Density-matrix bounds for cyclic P₃⁺ as the orbital space grows

The model geometry is D3h, with these bond lengths in Å: P1–P2, P1–P3, P2–P3 2.11. H(M) is the Coulomb Hamiltonian of 8 electrons in the 4 highest filled orbitals of restricted Hartree–Fock/cc-pVDZ and the first M − 4 of their MP2 natural virtual orbitals, with 18 inner orbitals (9 a₁, 1 a₂, 2 b₁, 6 b₂) kept full. This finite model is defined by its integrals in double precision, and its lower bounds say nothing about the continuum.

Orbitals (C2v labels; main atomic weights; outer means beyond the valence shells):
1 (a₁): σ(P–P); P 3p 72%, P 3s 24%
2 (b₁): π(P–P); P 3p 96%
3 (a₁): σ(P2–P3); P2/P3 3p 68%, P1 3p 23%
4 (b₂): σ(P1–P2, P1–P3); P2/P3 3p 53%, P1 3p 38%
5 (b₂): σ*(P–P); P 3p 99%
6 (a₂): π*(P2–P3); P2/P3 3p 95%
7 (b₁): π*(P1–P2, P1–P3); P1 3p 63%, P2/P3 3p 32%
8 (a₁): σ*(P1–P2, P1–P3); P2/P3 3p 37%, P1 3p 34%, non-valence 15%
9 (b₂): σ*(P2–P3); P2/P3 3p 58%, P2/P3 3s 14%, non-valence 15%
10 (a₁), 11 (b₁), 12 (a₁): outer P d

E(M) is its lowest singlet eigenvalue, in millihartree (mEh) from the Hartree–Fock determinant Φ, at −1021.9381 hartree. How tight are the lower bounds at M = 5, 7, 9, 10, 11 and 12, and does a bound for one space hold in the next?

Energy bounds are rounded outwards (lower ones down, upper ones up), and the tabulated MP2, CCSD and CCSD(T) energies towards E. The gaps and percentages that follow come from the printed numbers, and are rounded up where marked ≤.

⟨H⟩ is linear in the one- and two-electron density matrices (the moments), so its minimum under conditions that every state obeys is a lower bound, here certified in interval arithmetic. The minimizing moments are called the optimum. With annihilators a, occupations n = a†a and their total N, ⟨B†B⟩ ≥ 0 for any linear combination B of monomials aa (D), a†a† (Q) or a†a (G). For aaa (T1) or a†aa (T2), the three-electron terms cancel in ⟨B†B + BB†⟩ ≥ 0. The moments are spin-invariant, and obey the sum rules ⟨X(N − 8)⟩ = ⟨XS_z⟩ = 0 for X = 1 or a†a.

The MP2 occupations of orbitals 5 to 12 are 0.044, 0.035, 0.035, 0.023, 0.023, 0.019, 0.0081, 0.0073. Full CI gives the trial states Ψ, which are numerically exact.
M | determinants | totally symmetric singlet functions | distinct moments | E ≤
5 | C(5,4)² = 25 | 7 | 70 | −9.9510
7 | C(7,4)² = 1,225 | 136 | 197 | −50.201
9 | C(9,4)² = 15,876 | 1,374 | 492 | −90.411
10 | C(10,4)² = 44,100 | 3,564 | 737 | −106.694
11 | C(11,4)² = 108,900 | 8,300 | 1,039 | −111.26
12 | C(12,4)² = 245,025 | 17,945 | 1,464 | −116.53

Lower bounds, each with its gap over the correlation energy −E(M) and its seconds (– was not run):
M | DQ | DQG | DQG+T1 | DQG+T1+T2
5 | −9.9511 (≤ 0.0011%, 0.05) | −9.9511 (≤ 0.0011%, 0.09) | −9.9511 (≤ 0.0011%, 0.1) | −9.9511 (≤ 0.0011%, 0.3)
7 | −294 (486%, 0.06) | −64.31 (28%, 0.1) | −53.98 (7.5%, 0.3) | −50.756 (1.1%, 1.3)
9 | −725 (702%, 0.2) | −110.06 (22%, 0.4) | −98.61 (9.1%, 0.9) | −91.315 (1.0%, 7.1)
10 | −843 (690%, 0.5) | −126.8 (19%, 0.8) | −117.56 (10%, 2.5) | −107.553 (0.81%, 19)
11 | −865 (677%, 1.0) | −135.2 (22%, 1.5) | −126.68 (14%, 4.9) | –
12 | −888 (662%, 2.1) | −142.9 (23%, 3.4) | −135.02 (16%, 8.8) | –
At M = 5 there are only two holes, for which Q is exact.

At M = 7 (moments are uncertified), the DQG optimum violates T1, for example on orbitals 2 [π(P–P)], 6 [π*(P2–P3)] and 7 [π*(P1–P2, P1–P3)]. Take B₁ = a₇↓a₇↑a₆↑ and B₂ = a₆↑a₂↓a₂↑ (braces are anticommutators).
rounded mean of | Ψ | DQG
{B₁†, B₁} = n₆↑n₇↑n₇↓ + (1−n₆↑)(1−n₇↑)(1−n₇↓) = 1 − n₆↑ − n₇↑ − n₇↓ + n₆↑n₇↑ + n₆↑n₇↓ + n₇↑n₇↓ | 0.945 | 0.960
{B₂†, B₂} = n₂↑n₂↓n₆↑ + (1−n₂↑)(1−n₂↓)(1−n₆↑) | 0.018 | 0.011
{B₁†, B₂} = [n₆↑ + (1−n₆↑)]a†₇↑a†₇↓a₂↓a₂↑ = a†₇↑a†₇↓a₂↓a₂↑ | −0.109 | −0.134
In the last column the cross term's size exceeds the Cauchy–Schwarz limit √(0.960×0.011) = 0.103. For B = B₁ + 6B₂, ⟨B†B + BB†⟩ = 0.960 + 36×0.011 − 12×0.134 = −0.252, against 0.285 in Ψ. Alone, this 2×2 block gives E ≥ −64.08, closing 1.6% of the gap.

At M = 7, the DQG optimum violates T2, for example on orbitals 2 [π(P–P)], 6 [π*(P2–P3)] and 7 [π*(P1–P2, P1–P3)]. Take B₁ = a†₂↓a₇↓a₆↑, B₂ = a†₇↑a₆↑a₂↑ and B₃ = a†₆↓a₇↓a₂↑.
rounded mean of | Ψ | DQG
{B₁†, B₁} = (1−n₂↓)n₆↑n₇↓ + n₂↓(1−n₆↑)(1−n₇↓) = n₂↓ − n₂↓n₆↑ − n₂↓n₇↓ + n₆↑n₇↓ | 0.946 | 0.968
{B₂†, B₂} = n₂↑n₆↑(1−n₇↑) + (1−n₂↑)(1−n₆↑)n₇↑ | 0.024 | 0.016
{B₃†, B₃} = n₂↑(1−n₆↓)n₇↓ + (1−n₂↑)n₆↓(1−n₇↓) | 0.024 | 0.016
{B₁†, B₂} = −[n₆↑ + (1−n₆↑)]a†₇↑a†₇↓a₂↓a₂↑ = −a†₇↑a†₇↓a₂↓a₂↑ | 0.109 | 0.134
{B₁†, B₃} = −[n₇↓ + (1−n₇↓)]a†₆↑a†₆↓a₂↓a₂↑ = −a†₆↑a†₆↓a₂↓a₂↑ | 0.109 | 0.134
{B₂†, B₃} = [n₂↑ + (1−n₂↑)]a†₆↑a†₆↓a₇↓a₇↑ = a†₆↑a†₆↓a₇↓a₇↑ | 0.014 | 0.009
For B = B₁ − 3B₂ − 3B₃, the last column gives ⟨B†B + BB†⟩ = 0.968 + 9×0.016 + 9×0.016 − 6×0.134 − 6×0.134 + 18×0.009 = −0.190, against 0.322 in Ψ. Alone, this 3×3 block gives E ≥ −64.05, closing 1.8% of the gap.

At M = 9, the DQG optimum violates T2, for example on orbitals 2 [π(P–P)], 5 [σ*(P–P)] and 6 [π*(P2–P3)]. Take B₁ = a†₅↓a₆↑a₂↓ and B₂ = a†₅↑a₆↑a₂↑.
rounded mean of | Ψ | DQG
{B₁†, B₁} = n₂↓(1−n₅↓)n₆↑ + (1−n₂↓)n₅↓(1−n₆↑) = n₅↓ − n₂↓n₅↓ + n₂↓n₆↑ − n₅↓n₆↑ | 0.015 | 0.000
{B₂†, B₂} = n₂↑(1−n₅↑)n₆↑ + (1−n₂↑)n₅↑(1−n₆↑) | 0.008 | −0.002
{B₁†, B₂} = −[n₆↑ + (1−n₆↑)]a†₂↓a†₅↑a₅↓a₂↑ = −a†₂↓a†₅↑a₅↓a₂↑ | −0.002 | −0.008
The last column's −0.002 for B₂ is already impossible, and the cross term makes it worse. For B = B₁ + B₂, ⟨B†B + BB†⟩ = 0.000 − 0.002 − 2×0.008 = −0.018, against 0.019 in Ψ. Alone, this 2×2 block gives E ≥ −109.83, closing 1.2% of the gap.

The best bounds enclose the fall in E at each step. The last two columns name the first trial state that lies below the smaller space's lower bound.
step | at least | at most | undercuts DQG | undercuts DQ
5 → 7 | −9.9511 − (−50.201) = 40.2499 | −9.9510 − (−50.756) = 40.805 | M = 7 | M = 7
7 → 9 | −50.756 − (−90.411) = 39.655 | −50.201 − (−91.315) = 41.114 | M = 9 | none here
9 → 10 | −91.315 − (−106.694) = 15.379 | −90.411 − (−107.553) = 17.142 | M = 11 | none here
10 → 11 | −107.553 − (−111.26) = 3.707 | −106.694 − (−126.68) = 19.986 | none here | none here
11 → 12 | −126.68 − (−116.53) = −10.15, but 0 since the spaces are nested | −111.26 − (−135.02) = 23.76 | none here | none here
So a bound does not carry over: the best one for M = 5, 7, 9 or 10 is provably false in the next space.

Floating-point approximations, and the side of E(M) on which the bounds put them:
M | MP2 | CCSD | CCSD(T)
5 | −6.3 above | −9.9510 undecided | −9.9510 undecided
7 | −36.4 above | −49.26 above | −49.77 above
9 | −75.0 above | −87.8 above | −89.55 above
10 | −95.7 above | −103.7 above | −105.73 above
11 | −99.2 above | −108.0 above | −110.30 above
12 | −104.2 above | −113.2 above | −115.57 above
With all 32 virtual orbitals, MP2 gives −165.5.